A two-dimensional donor in a lens-shaped cavity and an electric field

Hard parabolas keep an electron to r + z < 2 and r − z < 6, with H = −½∇² − 1/r − 0.05z, in effective atomic units. Enclose E, the lowest level that is odd in y, in the continuum (y, z) plane.

Bounds are rounded outwards (lower ones down, upper ones up), as are the least and greatest ratios before they are added. Gaps come from the printed numbers.

The cavity runs from z = −3 to 1, so the free atom gives E ≥ −2/9 − 0.05.

With ξ = r + z, η = r − z and ψ = y f(ξ)g(η), r(H − ε)ψ/ψ = α(ξ) + β(η) − 1, where
  αf = −ξf″ − 1.5f′ + (−0.0125ξ² − ½εξ)f,
  βg = −ηg″ − 1.5g′ + (0.0125η² − ½εη)g.
For positive f and g that vanish at the wall, min α + min β ≥ 1 proves E ≥ ε, and max α + max β ≤ 1 proves E ≤ ε, since (H − ε)ψ/ψ then has one sign (Barta). Put ξ = 2t in f and η = 6t in g, with derivatives in t from now on. When a quotient's numerator and denominator are expanded in t^j(1 − t)^(n − j), it is a weighted mean of the ratios of their coefficients.

At ε = 0.55:
  αf = −½t f″ − 0.75f′ − (0.55t + 0.05t²)f, and a finite α needs f″(1) = −(3/2)f′(1),
  f = (1 − t)(78 − 33t − 3t² + 2t³) = 78 − 111t + 30t² + 5t³ − 2t⁴,
  α = (83.25 − 34.65t − 3.75t² + 3.3t³ − 0.95t⁴ − 0.1t⁵)/(78 − 33t − 3t² + 2t³),
  with ratios 83.25/78 ≈ 1.0673, 381.6/357 ≈ 1.0689, 690.15/645 ≈ 1.0700, 616.65/575 ≈ 1.0724, 272.05/253 ≈ 1.0753, 47.1/44 ≈ 1.0705.
  βg = −(1/6)t g″ − 0.25g′ − (1.65t − 0.45t²)g, and a finite β needs g″(1) = −(3/2)g′(1),
  g = (1 − t)(7 + 8t − 4t² − 7t³ + 5t⁴ − t⁵) = 7 + t − 12t² − 3t³ + 12t⁴ − 6t⁵ + t⁶,
  β = (−0.25 − 1.8t + 4.95t² − 10.8t³ + 16.25t⁴ − 11.4t⁵ + 3.9t⁶ − 0.45t⁷)/(7 + 8t − 4t² − 7t³ + 5t⁴ − t⁵),
  with ratios −0.25/7 ≈ −0.0357, −3.55/57 ≈ −0.0623, −11.1/191 ≈ −0.0581, −21.8/338 ≈ −0.0645, −22.2/342 ≈ −0.0649, −10.2/199 ≈ −0.0513, −1.15/62 ≈ −0.0185, 0.4/8 ≈ 0.0500.
Since 1.067 − 0.065 > 1, E ≥ 0.55.

At ε = 0.59:
  αf = −½t f″ − 0.75f′ − (0.59t + 0.05t²)f,
  f = (1 − t)(85 − 36t − 3t² + 2t³) = 85 − 121t + 33t² + 5t³ − 2t⁴,
  α = (90.75 − 41.9t − 1.01t² + 3.57t³ − 1.03t⁴ − 0.1t⁵)/(85 − 36t − 3t² + 2t³),
  with ratios 90.75/85 ≈ 1.0676, 411.85/389 ≈ 1.0587, 738.89/703 ≈ 1.0511, 656.64/627 ≈ 1.0473, 289.23/276 ≈ 1.0479, 50.28/48 ≈ 1.0475.
  3βg = −0.5t g″ − 0.75g′ − (5.31t − 1.35t²)g,
  g = (1 − t)(10 + 13t − 7t² − 8t³ + 4t⁴) = 10 + 3t − 20t² − t³ + 12t⁴ − 4t⁵,
  β = (−2.25 − 5.35t − 2.53t² − 0.28t³ + 33.03t⁴ − 32.04t⁵ + 5.4t⁶)/[3(10 + 13t − 7t² − 8t³ + 4t⁴)],
  with ratios −2.25/30 ≈ −0.0750, −18.85/219 ≈ −0.0861, −63.03/624 ≈ −0.1010, −108.9/882 ≈ −0.1235, −70.24/654 ≈ −0.1074, −17.19/243 ≈ −0.0707, −4.02/36 ≈ −0.1117.
Since 1.068 − 0.070 < 1, E ≤ 0.59.

Polynomials fitted to flatten α and β do better, and are checked exactly. Numerical solutions guide the fits and each ε. The ranges are taken at ε ≈ E, and gaps are relative to the rise 0.783 above the free level. Degree 2 gave no enclosure.
degree | range of α | range of β | lower | upper | relative gap | seconds
3 | 0.069 | 0.26 | 0.48 | 0.77 | 0.37 | 0.2
4 | 0.0015 | 0.072 | 0.529 | 0.590 | 0.078 | 0.2
6 | 8.0e-7 | 0.0015 | 0.5606 | 0.5618 | 0.0015 | 0.1
8 | 8.5e-9 | 7.6e-6 | 0.5611883 | 0.5611940 | 7.3e-6 | 0.2
11 | 4.7e-13 | 2.3e-8 | 0.561191173 | 0.561191190 | 2.2e-8 | 0.2
α and β approach the separation constants 1.066 and −0.066 (uncertified).

Varying the limit on r + z:
limit on r + z | lower | upper
1.4 | 0.98039 | 0.98040
1.8 | 0.67411 | 0.67412
2 | 0.56119 | 0.56120
2.8 | 0.26047 | 0.26048